Local energies for atoms coupled to cavities on an open ladder of four rungs

The bonds ⟨ij⟩ are 1–2, 1–3, 2–4, 3–4, 3–5, 4–6, 5–6, 5–7, 6–8, 7–8. N bosonic excitations hop by −Σ t(bᵢ†bⱼ + bⱼ†bᵢ). On sites 1, 2, 7 and 8 a two-level atom holds at most one, at energy δ, and elsewhere a cavity holds any number, at energy 0. Enclose the lowest eigenvalue E₀ for
  (a) N = 2; t = 1; δ = −2
  (b) N = 2; t = 1; δ = 0

Bounds are rounded outwards (lower ones down, upper ones up). Percentages come from the rounded numbers as printed.

(a) Use the symmetric wavefunction ψ of the N positions, labelled by the sites' occupations. A hop from a site with n bosons then carries a factor n. No off-diagonal element is positive, so by Perron–Frobenius some ground state is nonnegative and has every symmetry. Up to the site permutations (1 2)(3 4)(5 6)(7 8) and (1 7)(2 8)(3 5)(4 6), the amplitudes (with their weights) are ψ₁ on 11000000 (4), ψ₂ on 10100000 (8), ψ₃ on 10010000 (8), ψ₄ on 10001000 (8), ψ₅ on 10000100 (8), ψ₆ on 10000010 (4), ψ₇ on 10000001 (4), ψ₈ on 00200000 (4), ψ₉ on 00110000 (4), ψ₁₀ on 00101000 (4), ψ₁₁ on 00100100 (4). The weight w counts the configurations that share an amplitude, times N!/Π nᵢ!. H is symmetric for the squared norm Σ wψ², and ⟨H⟩ = Σ wψ(Hψ)/Σ wψ². On the amplitudes, H acts as
  (Hψ)₁ = −4ψ₁ − 2ψ₃
  (Hψ)₂ = −2ψ₂ − 2ψ₃ − ψ₄ − ψ₈
  (Hψ)₃ = −ψ₁ − 2ψ₂ − 2ψ₃ − ψ₅ − ψ₉
  (Hψ)₄ = −ψ₂ − 2ψ₄ − 2ψ₅ − ψ₆ − ψ₁₀
  (Hψ)₅ = −ψ₃ − 2ψ₄ − 2ψ₅ − ψ₇ − ψ₁₁
  (Hψ)₆ = −2ψ₄ − 4ψ₆ − 2ψ₇
  (Hψ)₇ = −2ψ₅ − 2ψ₆ − 4ψ₇
  (Hψ)₈ = −2ψ₂ − 2ψ₉ − 2ψ₁₀
  (Hψ)₉ = −2ψ₃ − 2ψ₈ − 2ψ₁₁
  (Hψ)₁₀ = −2ψ₄ − 2ψ₈ − 2ψ₁₁
  (Hψ)₁₁ = −2ψ₅ − 2ψ₉ − 2ψ₁₀
The row sums are −6, −6, −7, −7, −7, −8, −8, −6, −6, −6, −6, so E₀ ≥ −8 (Gershgorin).

For any positive ψ, the lowest level is a weighted average of the entry-by-entry ratios Hψ/ψ, as the overlap of ψ with that nonnegative ground state shows. So the least ratio is a lower bound (Barta), while ⟨H⟩ is an upper bound. ψ = (2, 3, 3, 3, 3, 5, 5, 2, 2, 2, 2) gives Hψ = (−14, −17, −19, −22, −22, −36, −36, −14, −14, −14, −14), with ratios of about −7, −5.67, −6.33, −7.33, −7.33, −7.2, −7.2, −7, −7, −7, −7. The least gives E₀ ≥ −22/3 ≥ −7.3334, and ⟨H⟩ = (−112 − 408 − 456 − 528 − 528 − 720 − 720 − 112 − 112 − 112 − 112)/(16 + 72 + 72 + 72 + 72 + 100 + 100 + 16 + 16 + 16 + 16) = −490/71 ≤ −6.9014.

ψ = (4, 6, 6, 9, 9, 16, 16, 5, 5, 6, 6) gives Hψ = (−28, −38, −42, −64, −64, −114, −114, −34, −34, −40, −40), with ratios of about −7, −6.33, −7, −7.11, −7.11, −7.125, −7.125, −6.8, −6.8, −6.67, −6.67. The least gives E₀ ≥ −57/8 = −7.125, and ⟨H⟩ = (−448 − 1824 − 2016 − 4608 − 4608 − 7296 − 7296 − 680 − 680 − 960 − 960)/(64 + 288 + 288 + 648 + 648 + 1024 + 1024 + 100 + 100 + 144 + 144) = −3922/559 ≤ −7.0161.

Hence −7.125 ≤ E₀ ≤ −7.0161, a gap of 3.6% of the trial energy's depth below the best unsymmetrized configuration (at −4). Numerically (uncertified) E₀ ≈ −7.0365, so the lower bound has 81% of the slack.

(b) Now
  (Hψ)₁ = −2ψ₃
  (Hψ)₂ = −2ψ₃ − ψ₄ − ψ₈
  (Hψ)₃ = −ψ₁ − 2ψ₂ − ψ₅ − ψ₉
  (Hψ)₄ = −ψ₂ − 2ψ₅ − ψ₆ − ψ₁₀
  (Hψ)₅ = −ψ₃ − 2ψ₄ − ψ₇ − ψ₁₁
  (Hψ)₆ = −2ψ₄ − 2ψ₇
  (Hψ)₇ = −2ψ₅ − 2ψ₆
  (Hψ)₈ = −2ψ₂ − 2ψ₉ − 2ψ₁₀
  (Hψ)₉ = −2ψ₃ − 2ψ₈ − 2ψ₁₁
  (Hψ)₁₀ = −2ψ₄ − 2ψ₈ − 2ψ₁₁
  (Hψ)₁₁ = −2ψ₅ − 2ψ₉ − 2ψ₁₀
The row sums are −2, −4, −5, −5, −5, −4, −4, −6, −6, −6, −6, so E₀ ≥ −6.

ψ = (2, 3, 3, 3, 3, 2, 2, 5, 5, 5, 5) gives Hψ = (−6, −14, −16, −16, −16, −10, −10, −26, −26, −26, −26), with ratios of about −3, −4.67, −5.33, −5.33, −5.33, −5, −5, −5.2, −5.2, −5.2, −5.2. The least gives E₀ ≥ −16/3 ≥ −5.3334, and ⟨H⟩ = (−48 − 336 − 384 − 384 − 384 − 80 − 80 − 520 − 520 − 520 − 520)/(16 + 72 + 72 + 72 + 72 + 16 + 16 + 100 + 100 + 100 + 100) = −118/23 ≤ −5.1304.

ψ = (4, 8, 8, 8, 8, 5, 5, 13, 13, 13, 13) gives Hψ = (−16, −37, −41, −42, −42, −26, −26, −68, −68, −68, −68), with ratios of about −4, −4.625, −5.125, −5.25, −5.25, −5.2, −5.2, −5.23, −5.23, −5.23, −5.23. The least gives E₀ ≥ −21/4 = −5.25, and ⟨H⟩ = (−256 − 2368 − 2624 − 2688 − 2688 − 520 − 520 − 3536 − 3536 − 3536 − 3536)/(64 + 512 + 512 + 512 + 512 + 100 + 100 + 676 + 676 + 676 + 676) = −3226/627 ≤ −5.1451.

Hence −5.25 ≤ E₀ ≤ −5.1451, a gap of 2.0% of the trial energy's depth below the best unsymmetrized configuration (at 0). Numerically E₀ ≈ −5.1579, so the lower bound has 88% of the slack.